Lowest level of a quantum-well structure with 200 meV barriers

In this cross-section the outer rectangles reach to infinity. The inner columns are 4, 8 and 6 nm wide, and the inner rows, from the top, 3, 4 and 5 nm high.

  1    2    3   [4]   5
  6   [7]   8   [9]  10
 11  [12] [13] [14]  15
 16  [17] [18] [19] [20]
 21  [22]  23  [24]  25

Brackets mark the well material, with V = 0 and effective mass m = 0.1. Elsewhere V = 200 meV and m = 0.1. Bound the lowest level E of −∇·c∇ + V in the plane, where c = (38.1/m) meV·nm², and its binding energy below the continuum of the quantum wells. Where is the coarse lower bound's slack?

Bounds, including those on the binding energy, are rounded outwards (lower ones down, upper ones up). Gaps and binding energies come from the printed bounds.

In meV and nm, c = 381.0 throughout. Motion along any one column or row costs at least that line's one-dimensional lowest level ε.

line | well widths | ε ≥
column 1, 6, 11, 16, 21 | no well | 200
column 2, 7, 12, 17, 22 | unbounded | 0
column 3, 8, 13, 18, 23 | 9 nm | 26.8
column 4, 9, 14, 19, 24 | unbounded | 0
column 5, 10, 15, 20, 25 | 5 nm | 59.9
row 1, 2, 3, 4, 5 | 6 nm | 47.6
row 6, 7, 8, 9, 10 | 4 nm and 6 nm | 47.6
row 11, 12, 13, 14, 15 | 18 nm | 8.7
row 16, 17, 18, 19, 20 | unbounded | 0
row 21, 22, 23, 24, 25 | 4 nm and 6 nm | 47.6

The outermost lines put the continuum's edge between 47.6447 and 47.6448. With ε as the potential along the other axis, and c throughout, the adiabatic bound is E ≥ 20.8 by columns and 19.5 by rows. Hard walls around an 18×9 nm rectangle give E ≤ 381.0×5π²/324 ≤ 58.1, too high to show binding.

Hersch's method gives each shared border its own number p, and adds p∫ψ² over that border to the energy on one side and −p∫ψ² on the other, which changes nothing in total. Each rectangle then separates into intervals with these Robin coefficients at their ends (c∂ψ/∂n + pψ = 0), and E is at least the lowest rectangle's level. The table gives each interval's two coefficients and its ground state, with rounded constants and coordinates measured within the rectangle, and adds up the exact levels, each rounded down.

rectangle | x ends: ground state | y ends: ground state | level ≥
1 | (open, −168): exp(0.441x) | (−194, open): exp(−0.509y) | 200 − 74.1 − 98.8 = 27.1
2 | (168, 186): cos(0.418x − 0.81) | (−302, open): exp(−0.793y) | 200 + 66.7 − 239.4 = 27.3
3 | (−186, −222): cosh(0.584x − 1.2) | (−128, open): exp(−0.336y) | 200 − 129.9 − 43.1 = 27.0
4 | (222, 244): sin(0.350(6−x) + 0.50) | (−86, open): exp(−0.226y) | 46.6 − 19.5 = 27.1
5 | (−244, open): exp(−0.640x) | (−74, open): exp(−0.194y) | 200 − 156.3 − 14.4 = 29.3
6 | (open, −258): exp(0.677x) | (−74, 194): sin(0.0680(3−y) + 0.13) | 200 − 174.8 + 1.7 = 26.9
7 | (258, 66): sin(0.375x + 0.51) | (−122, 302): sinh(0.257(3−y) + 0.34) | 53.4 − 25.3 = 28.1
8 | (−66, −112): cosh(0.309x − 0.63) | (−224, 128): cosh(0.597(3−y) + 0.64) | 200 − 36.5 − 135.9 = 27.6
9 | (112, 268): sin(0.316(6−x) + 0.42) | (−72, 86): sinh(0.171(3−y) + 0.99) | 38.0 − 11.2 = 26.8
10 | (−268, open): exp(−0.703x) | (−12, 74): cos(0.203y + 0.15) | 200 − 188.6 + 15.7 = 27.1
11 | (open, −264): exp(0.693x) | (−10, 74): cos(0.173y + 0.15) | 200 − 183.0 + 11.4 = 28.4
12 | (264, −52): sin(0.159x + 0.23) | (−10, 122): cos(0.215y + 0.12) | 9.6 + 17.5 = 27.1
13 | (52, −14): sin(0.0765x + 0.51) | (−14, 224): sin(0.255(4−y) + 0.41) | 2.2 + 24.7 = 26.9
14 | (14, 194): sin(0.221(6−x) + 0.41) | (−18, 72): cos(0.149y + 0.31) | 18.6 + 8.4 = 27.0
15 | (−194, open): exp(−0.509x) | (−158, 12): cosh(0.437(4−y) + 0.072) | 200 − 98.8 − 72.8 = 28.4
16 | (open, −266): exp(0.698x) | (72, 10): cos(0.186y − 0.79) | 200 − 185.8 + 13.2 = 27.4
17 | (266, −52): sin(0.160x + 0.22) | (118, 10): cos(0.216y − 0.96) | 9.7 + 17.8 = 27.5
18 | (52, −14): sin(0.0765x + 0.51) | (206, 14): sin(0.255y + 0.44) | 2.2 + 24.7 = 26.9
19 | (14, 86): cos(0.182x − 0.20) | (66, 18): cos(0.194y − 0.73) | 12.6 + 14.3 = 26.9
20 | (−86, open): exp(−0.226x) | (162, 158): cos(0.350y − 0.88) | −19.5 + 46.7 = 27.2
21 | (open, −246): exp(0.646x) | (open, −72): exp(0.189y) | 200 − 158.9 − 13.7 = 27.4
22 | (246, 114): sin(0.409x + 0.56) | (open, −118): exp(0.310y) | 63.8 − 36.6 = 27.2
23 | (−114, −148): cosh(0.398x − 0.98) | (open, −206): exp(0.541y) | 200 − 60.4 − 111.4 = 28.2
24 | (148, 198): sin(0.318(6−x) + 0.55) | (open, −66): exp(0.173y) | 38.4 − 11.5 = 26.9
25 | (−198, open): exp(−0.520x) | (open, −162): exp(0.425y) | 200 − 102.9 − 68.9 = 28.2

Hence E ≥ 26.8, set by rectangle 9. Subdividing tightens this. Each row below uses the optimal p on its grid for the lower bound, and Rayleigh–Ritz with piecewise biquadratic functions for the upper one. Those end in exponential tails.

parts per inner side | per open side | numbers p | lower | upper | gap/binding | time
1 | 1 | 40 | 27.04 | 29.57 | 13% | 9 ms
2 | 2 | 180 | 27.59 | 28.11 | 2.6% | 30 ms
4 | 4 | 760 | 27.85 | 27.98 | 0.66% | 70 ms
8 | 8 | 3120 | 27.937 | 27.970 | 0.17% | 0.3 s
16 | 17 | 13284 | 27.9603 | 27.9683 | 0.041% | 2.7 s

It binds by 19.6764 to 19.6845 meV (the table divides by the first), where the adiabatic bound allows 26.9 and the certificate 20.9.

With undivided rectangles, the best p makes all 25 levels equal, and their Lagrange multipliers act as probabilities. On the best trial state the 25 inequalities have a total slack of 27.9683 − 27.04 ≈ 0.93. The shares, uncertified, are:

rectangle | multiplier | trial probability | slack
18 | 23.1% | 23.8% | 7.2%
19 | 22.1% | 22.6% | 13.9%
13 | 16.1% | 16.6% | 4.9%
14 | 13.8% | 14.2% | 7.8%
24 | 8.1% | 6.3% | 10.3%
9 | 3.5% | 3.2% | 4.1%
20 | 3.8% | 3.2% | 5.6%
17 | 2.5% | 2.7% | 1.2%
12 | 1.8% | 2.0% | 0.8%
23 | 1.1% | 1.2% | 19.9%
4 | 1.3% | 1.2% | 0.4%
8 | 0.9% | 1.0% | 7.5%
15 | 0.5% | 0.6% | 6.2%
25 | 0.5% | 0.4% | 6.0%
22 | 0.3% | 0.4% | 1.8%
7 | 0.2% | 0.2% | 0.6%
10 | 0.1% | 0.1% | 0.6%
3 | 0.1% | 0.1% | 1.0%
the other seven together | 0.2% | 0.2% | 0.2%